The 3dπ level of SH¹⁶⁺ at R = 0.3 bohr

An electron in ℝ³ has H = −½Δ − 16/r_A − 1/r_B in atomic units, with A and B fixed 0.3 apart. In ξ = (r_A+r_B)/0.3 and η = (r_B−r_A)/0.3, 3dπ has axial angular momentum m = 1, no node in ξ and one node in η. We enclose the 3dπ eigenvalue E.

Bounds are rounded outwards (lower ones down, upper ones up). Gaps and percentages come from the printed numbers, unless stated otherwise.

At R = 0 the level is the 3d state of charge 17, at −289/18. 2pπ and 3dπ never cross, so at large R they end at −32 (n = 2 on A) and −128/9 (n = 3 on A), 3dπ with parabolic numbers n₁ = 0, n₂ = 1. The united-atom series −289/18 − (4624/2835)R² estimates −16.20, without proof.

With E = −(200/9)p², 2r_Ar_B(H−E) splits into
X = −∂(ξ²−1)∂ + 1/(ξ²−1) + p²(ξ²−1) − 5.1ξ on ξ > 1 and Y = −∂(1−η²)∂ + 1/(1−η²) + p²(1−η²) − 4.5η on |η| < 1.
Let α be X's lowest eigenvalue, and β Y's second. Both grow with p, and they cancel at the p of 3dπ. So any p and λ with α ≥ λ ≥ −β prove E ≥ −(200/9)p², and the reverse inequalities prove the reverse.

For a lower bound take p = 0.855 and λ = −6.6, and put ν = 5.1/2p = 170/57 and x = 1.71(ξ−1). Expand in Laguerre functions, f = √x e^(−x/2) Σ cₖLₖ⁽¹⁾(x), whose squared norms go as the binomials C(k+1,1). X is the diagonal 3.42(k+1) − ν(ν−1) − 5.1, plus D†D with D = x d/dx + x/2 − 113/57, minus 0.855/(x+3.42). D†D is a sum of squares that link neighbouring k. The last term is −1/4 plus more squares, since f²x/(x+3.42) is the minimum of (f−d)² + xd²/3.42 over a second series d with coefficients dₖ. Dropping the squares that reach k ≥ 2 can only lower X + 6.6. It leaves a diagonal tail ≥ 5.59 and this form, exact in the proof and rounded here:
−1.243c₀² + 4.355c₁² + (1.482c₀ + 2c₁)² + 0.25(c₀ − d₀)² + 0.5(c₁ − d₁)² + 0.1462(d₀ − d₁)².
Gaussian elimination, here and below on the exact form, gives the pivots 0.396 (d₀), 1.05 (c₀), 0.584 (d₁), 0.364 (c₁). Each negative one counts an eigenvalue under λ, and with no negative pivot, α ≥ −6.6.

On series Σ (2l+1)uₗPₗ⁽¹⁾(η) of associated Legendre functions, Y − 6.6 has the form Σ C(l+1,2)[(2l+1)(l²+l−11.1)uₗ² + 4.5(l+2)(uₗ−uₗ₊₁)² + 0.731025(l+2)(l+3)(uₗ−uₗ₊₂)²/(2l+3)]. Dropping the squares that reach l ≥ 6 leaves a tail ≥ 30.9 and this symmetric 5×5 band matrix:
l | diagonal | to l+1 | to l+2 | pivot
1 | −12.05 | −13.5 | −1.754 | −12.0
2 | −2.734 | −54 | −6.266 | 12.4
3 | 243.2 | −135 | −14.62 | 25.0
4 | 1212 | −270 | – | 169
5 | 3403 | – | – | 2609
With one negative pivot, β ≥ 6.6 and E ≥ −(200/9)(0.855)² ≥ −16.25.

For an upper bound keep every square, but set the coefficients with k ≥ 2 or l ≥ 6 to zero, which can only raise α and β. At p = 0.847, λ = −6.63 and ν = 2550/847, X + 6.63 gives
−1.385c₀² + 4.006c₁² + (1.511c₀ + 2c₁)² + 2(0.5106c₁)² + 0.25(c₀ − d₀)² + 0.5(c₁ − d₁)² + 0.1476(d₀ − d₁)² + 0.4427d₁²,
which is about −0.18 at (d₀, c₀, d₁, c₁) = (2, 3, 0, −1), so α < −6.63. Y − 6.63 gives Σ C(l+1,2)[(2l+1)(l²+l−11.13)uₗ² + 4.5(l+2)(uₗ−uₗ₊₁)² + 0.717409(l+2)(l+3)(uₗ−uₗ₊₂)²/(2l+3)]:
l | diagonal | to l+1 | to l+2 | pivot
1 | −12.17 | −13.5 | −1.722 | −12.2
2 | −3.301 | −54 | −6.149 | 11.7
3 | 241.6 | −135 | −14.35 | 9.48
4 | 1237 | −270 | – | −1549
5 | 3917 | – | – | 4067
With 2 negative pivots, β < 6.63 and E < −15.94.

Keeping N Laguerre and L Legendre terms, and tuning p, gives these bounds on E. The spreads are the distances between the two bounds on α, and on β, at the true p.
N | L | α spread | β spread | lower | upper | gap/(−E) | time
0 | 0 | – | – | −41.5 | none | – | 7 ms
2 | 3 | 0.05 | 0.8 | −18.0 | −15.9 | 13% | 7 ms
2 | 5 | 0.05 | 0.002 | −16.16 | −16.05 | 0.68% | 7 ms
3 | 5 | 0.0005 | 0.002 | −16.1042 | −16.0999 | 0.027% | 7 ms
4 | 7 | 3×10⁻⁵ | 2×10⁻⁷ | −16.100566 | −16.100503 | 0.00039% | 6 ms
5 | 7 | 3×10⁻⁶ | 2×10⁻⁷ | −16.1005376 | −16.1005309 | 4.2×10⁻⁵% | 8 ms
6 | 7 | 4×10⁻⁷ | 2×10⁻⁷ | −16.1005349 | −16.1005335 | 8.7×10⁻⁶% | 7 ms
The first row, with no squares, solves 4p + 2.55/p − 6.5025/p² = 3.85. With long cuts but one whole group of squares omitted, the bound is −33.6 without 4.5(1−η) (109% too low), −18.5 without D†D (15% too low), −17.2 without p²(1−η²) (6.8% too low) and −16.35 without the differences of the dₖ (1.5% too low). The estimate −16.20 was 0.62% too low.

Uncertified, the eigenfunctions of X and Y for 3dπ have ⟨ξ⟩ = 3.102, ⟨ξ²⟩ = 11.16, ⟨η⟩ = −0.043 and ⟨η²⟩ = 0.356. So ⟨1/r_A⟩ = (20/3)(3.102 − 0.043)/(11.16 − 0.356) = 1.89, ⟨1/r_B⟩ = (20/3)(3.102 + 0.043)/(11.16 − 0.356) = 1.94. Their unrounded values give ⟨−½Δ⟩ = 16.0 and, by the virial theorem, dE/dR = 0.17.

Going through the united atom's n = 3 shell, cuts that reach a gap of 0.01% before rounding give:
level | ξ, η nodes | p | N | L | E
3sσ | 2, 0 | 0.83 | 4 | 6 | [−15.366, −15.364]
3pσ | 1, 1 | 0.85 | 3 | 6 | [−16.110, −16.108]
3pπ | 1, 0 | 0.84 | 5 | 5 | [−15.612, −15.610]
3dσ | 0, 2 | 0.86 | 3 | 7 | [−16.426, −16.424]
3dπ | 0, 1 | 0.85 | 3 | 6 | [−16.102, −16.099]
3dδ | 0, 0 | 0.84 | 2 | 5 | [−15.827, −15.826]
This proves 3dσ < 3pσ < 3dπ < 3dδ < 3pπ < 3sσ.